Four bosons in a harmonic trap with a dimple, in one dimension

Four bosons (ħ = m = 1) move in the continuum on the whole line, in the potential v(x) = 0.5x² − 2 exp(−(x − 0.25)²). They have the Gaussian repulsion w(r) = 0.5 exp(−4r²). E is the lowest level, and E′ the second level.

Bounds, including those on v, orbital energies and Onsager's cost, are rounded outwards (lower ones down, upper ones up). Gaps and the percentage recovered come from the printed numbers.

Cutting the line at ±5 with Neumann conditions can only lower E, and v ≥ 12.499 outside. With one, two, three or four particles out there, their repulsion dropped and the rest bounded as below, the energy is at least −2.387 + 12.499 = 10.112, −1.791 + 2 × 12.499 = 23.207, −0.998 + 3 × 12.499 = 36.499 or 4 × 12.499 = 49.996. So a lower bound for |x| < 5 holds on the whole line, up to 10.112.

Inside the cuts, orbitals 1 to 5 have energies of at least −0.998, 0.688, 1.965, 3.068, 4.123. Dropping w gives E ≥ −4 × 0.998 = −3.992.

Onsager: w is positive definite, so the four particles with countercharges 0.9, 0.8, 0.9 and 1 at −0.5, 0, 0.25 and 0.75 have energy ≥ 0, self-terms included. In place of their repulsion, v gains 0.9w(|x + 0.5|) + 0.8w(|x|) + 0.9w(|x − 0.25|) + w(|x − 0.75|), at a cost of ½(4 + 0.9² + 0.8² + 0.9² + 1²)w(0) + 0.72w(0.25) + 1.62w(0.5) + 1.61w(0.75) + 0.9w(1.25) ≤ 2.480. The new levels inside the cuts give E ≥ −4 × 0.234 − 2.480 = −3.416, recovering 48% of w's effect (about 1.20).

A preliminary trial state gives E ≤ −2.79. Bazley's inequality w ≥ P[P(w + c)⁻¹P]⁻¹P − c holds for any projection P and shift c > 0. If P keeps the orbital products with energy under the cutoff −2.79 + 6c, all others stay at or above −2.79, and a finite matrix gives the bound. Projected singly, the pairs in the orbitals (1,1,1,1), even or odd under exchange, would trade means for harmonic means:
pair | number | ⟨w⟩ | 1/⟨1/(w + 0.2)⟩ − 0.2
(1,1) even | 6 | 0.212 | 0.133
First order is about −3.992 + 6 × 0.212 ≈ −2.720. The cutoff −1.59 keeps two states and gives −3.194. The best trial state's main configurations in the first eight orbitals have these uncertified weights.
orbitals | energy | in that matrix's lowest state | in the best trial state
(1,1,1,1) | −4 × 0.998 = −3.992 | 0.9997 | 0.9791
(1,1,1,3) | −3 × 0.998 + 1.965 = −1.029 | left out | 0.0147
(1,1,2,2) | −2 × 0.998 + 2 × 0.688 = −0.620 | left out | 0.0034
(1,1,1,5) | −3 × 0.998 + 4.123 = 1.129 | left out | 0.0008
(1,1,1,2) | −3 × 0.998 + 0.688 = −2.306 | 0.0003 | 0.0004
(1,1,2,4) | −2 × 0.998 + 0.688 + 3.068 = 1.760 | left out | 0.0004
(1,1,1,4) | −3 × 0.998 + 3.068 = 0.074 | left out | 0.0004
all others | – | under 0.0005 | 0.0008

Rayleigh–Ritz with walls at ±5 gives upper bounds, and gaps are relative to w's effect, 1.20.
c | cutoff | Neumann states | lower | upper | gap | time
0.2 | −1.59 | 2 | −3.20 | −2.72 | 40% | 20 ms
0.5 | 0.21 | 5 | −2.94 | −2.77 | 14% | 20 ms
1 | 3.21 | 16 | −2.849 | −2.786 | 5.3% | 30 ms
2 | 9.21 | 87 | −2.804 | −2.790 | 1.2% | 40 ms
3 | 15.21 | 307 | −2.7954 | −2.7914 | 0.33% | 80 ms
At the fixed cutoff 9.21, c = 0.1 gives −2.921, c = 1 gives −2.816, c = 2 gives −2.804 and c = 2.2 gives only the omitted states' 9.21 − 6 × 2.2 = −3.99. Altogether −2.7954 ≤ E ≤ −2.7914.

The same method encloses the other states.
state | bound without w (inside the cuts) | main orbitals and weight | lower | upper | minus E
second level | −2.306 | (1,1,1,2), 97% | −1.1903 | −1.1865 | [1.6011, 1.6089]
third level | −1.029 | (1,1,1,3), 94% | −0.1192 | −0.1157 | [2.6722, 2.6797]

Other repulsions give:
w | E | E′ − E
0.05 exp(−4r²) | [−3.86443, −3.86436] | [1.67879, 1.67892]
0.125 exp(−4r²) | [−3.67793, −3.67756] | [1.66677, 1.66748]
0.25 exp(−4r²) | [−3.3745, −3.3733] | [1.6458, 1.6482]
0.75 exp(−4r²) | [−2.2523, −2.2445] | [1.5546, 1.5692]